Both sides of a second-order energy for a Coulomb potential in three dimensions

(a) A particle in three dimensions has H = −∇² + V with V = −8/r (ħ²/2m = 1). E₀ is its lowest energy with angular momentum ℓ = 3. Writing ψ = r³Yf(r), with Y a spherical harmonic, makes f a radial function in 9 dimensions, with ∇²f = f″ + 8f′/r and weight r⁸. Adding εO to V, with O = 1/r² and small ε > 0, changes E₀ by ε⟨O⟩ − ε²χ to second order. Enclose χ.
(b) A particle in three dimensions has H = −∇² + V with V = −10/r (ħ²/2m = 1). E₀ is its lowest energy with angular momentum ℓ = 4. Writing ψ = r⁴Yf(r), with Y a spherical harmonic, makes f a radial function in 11 dimensions, with ∇²f = f″ + 10f′/r and weight r¹⁰. The rest is as in (a).

Bounds are rounded outwards (lower ones down, upper ones up). Percentages come from the rounded numbers as printed.

(a) This is the Coulomb problem, with the state φ = e^(−r) and a gap Δ = 9/25 above it in its sector. Averaging over the normalized φ², ⟨rⁿ⁺¹⟩/⟨rⁿ⟩ = (n + 9)/2, so ⟨1/r⁴⟩ = 1/105 and ⟨1/r²⟩ = 1/14. Then Q = O − ⟨O⟩ = 1/r² − 1/14 has the variance ⟨1/196 − 1/(7r²) + 1/r⁴⟩ = 1/196 − 1/98 + 1/105 = 13/2940, and χ = (Qφ, (H − E₀)⁻¹Qφ) ≤ ⟨Q²⟩/Δ = 65/5292 < 0.01229.

For any g let J = 2⟨gQ⟩ − ⟨g′²⟩, with g′ = dg/dr, and Rφ = Qφ − (H − E₀)gφ. Then ⟨R⟩ = 0 and χ − J = (Rφ, (H − E₀)⁻¹Rφ), so J ≤ χ ≤ J + ⟨R²⟩/Δ.

Take g = −r/15, so that R = 13/210 − 8/(15r) + 1/r². With ⟨1/r³⟩ = 1/42, ⟨1/r⟩ = 1/4 and ⟨r⟩ = 9/2 as well,
  ⟨gQ⟩ = ⟨r/210 − 1/(15r)⟩ = 3/140 − 1/60 = 1/210
  ⟨g′²⟩ = 1/225
  ⟨R²⟩ = ⟨169/44100 − 104/(1575r) + 643/(1575r²) − 16/(15r³) + 1/r⁴⟩ = 169/44100 − 26/1575 + 643/22050 − 8/315 + 1/105 = 3/4900
so χ ≥ 1/105 − 1/225 = 8/1575 > 0.00507 and χ ≤ 8/1575 + 1/588 = 299/44100 < 0.00679.

Take g = 5/(32r) − r/16, so that R = 3/56 − 1/(2r) + 21/(16r²) − 15/(16r³). With ⟨1/r⁶⟩ = 1/315 and ⟨1/r⁵⟩ = 1/210 as well,
  ⟨gQ⟩ = ⟨r/224 − 33/(448r) + 5/(32r³)⟩ = 9/448 − 33/1792 + 5/1344 = 29/5376
  ⟨g′²⟩ = ⟨1/256 + 5/(256r²) + 25/(1024r⁴)⟩ = 1/256 + 5/3584 + 5/21504 = 17/3072
  ⟨R²⟩ = ⟨9/3136 − 3/(56r) + 25/(64r²) − 633/(448r³) + 681/(256r⁴) − 315/(128r⁵) + 225/(256r⁶)⟩ = 9/3136 − 3/224 + 25/896 − 211/6272 + 227/8960 − 3/256 + 5/1792 = 9/62720
so χ ≥ 29/2688 − 17/3072 = 113/21504 > 0.00525 and χ ≤ 113/21504 + 5/12544 = 851/150528 < 0.00566.

So 0.00525 ≤ χ ≤ 0.00566, a gap of 7.8% of χ itself. Numerically (uncertified) χ ≈ 0.005284. On the same scale the lower bounds 0.00507 and 0.00525 miss it by 4.0% and 0.64%, and the upper bounds 0.01229, 0.00679 and 0.00566 by 133%, 29% and 7.1%.

(b) This is the Coulomb problem, with the state φ = e^(−r) and a gap Δ = 11/36 above it in its sector. Averaging over the normalized φ², ⟨rⁿ⁺¹⟩/⟨rⁿ⟩ = (n + 11)/2, so ⟨1/r⁴⟩ = 1/315 and ⟨1/r²⟩ = 2/45. Then Q = O − ⟨O⟩ = 1/r² − 2/45 has the variance ⟨4/2025 − 4/(45r²) + 1/r⁴⟩ = 4/2025 − 8/2025 + 1/315 = 17/14175, and χ = (Qφ, (H − E₀)⁻¹Qφ) ≤ ⟨Q²⟩/Δ = 68/17325 < 0.003925.

Take g = −r/20, so that R = 1/18 − 1/(2r) + 1/r². With ⟨1/r³⟩ = 1/90, ⟨1/r⟩ = 1/5 and ⟨r⟩ = 11/2 as well,
  ⟨gQ⟩ = ⟨r/450 − 1/(20r)⟩ = 11/900 − 1/100 = 1/450
  ⟨g′²⟩ = 1/400
  ⟨R²⟩ = ⟨1/324 − 1/(18r) + 13/(36r²) − 1/r³ + 1/r⁴⟩ = 1/324 − 1/90 + 13/810 − 1/90 + 1/315 = 1/11340
so χ ≥ 1/225 − 1/400 = 7/3600 > 0.001944 and χ ≤ 7/3600 + 1/3465 = 619/277200 < 0.002234.

Take g = 1/(4r) − r/30, so that R = 1/45 − 1/(3r) + 3/(2r²) − 2/r³. With ⟨1/r⁶⟩ = 2/4725 and ⟨1/r⁵⟩ = 1/945 as well,
  ⟨gQ⟩ = ⟨r/675 − 2/(45r) + 1/(4r³)⟩ = 11/1350 − 2/225 + 1/360 = 11/5400
  ⟨g′²⟩ = ⟨1/900 + 1/(60r²) + 1/(16r⁴)⟩ = 1/900 + 1/1350 + 1/5040 = 31/15120
  ⟨R²⟩ = ⟨1/2025 − 2/(135r) + 8/(45r²) − 49/(45r³) + 43/(12r⁴) − 6/r⁵ + 4/r⁶⟩ = 1/2025 − 2/675 + 16/2025 − 49/4050 + 43/3780 − 2/315 + 8/4725 = 1/18900
so χ ≥ 11/2700 − 31/15120 = 17/8400 > 0.002023 and χ ≤ 17/8400 + 1/5775 = 29/13200 < 0.002197.

So 0.002023 ≤ χ ≤ 0.002197, a gap of 8.6% of χ itself. Numerically (uncertified) χ ≈ 0.0020302. On the same scale the lower bounds 0.001944 and 0.002023 miss it by 4.2% and 0.35%, and the upper bounds 0.003925, 0.002234 and 0.002197 by 93%, 10% and 8.2%.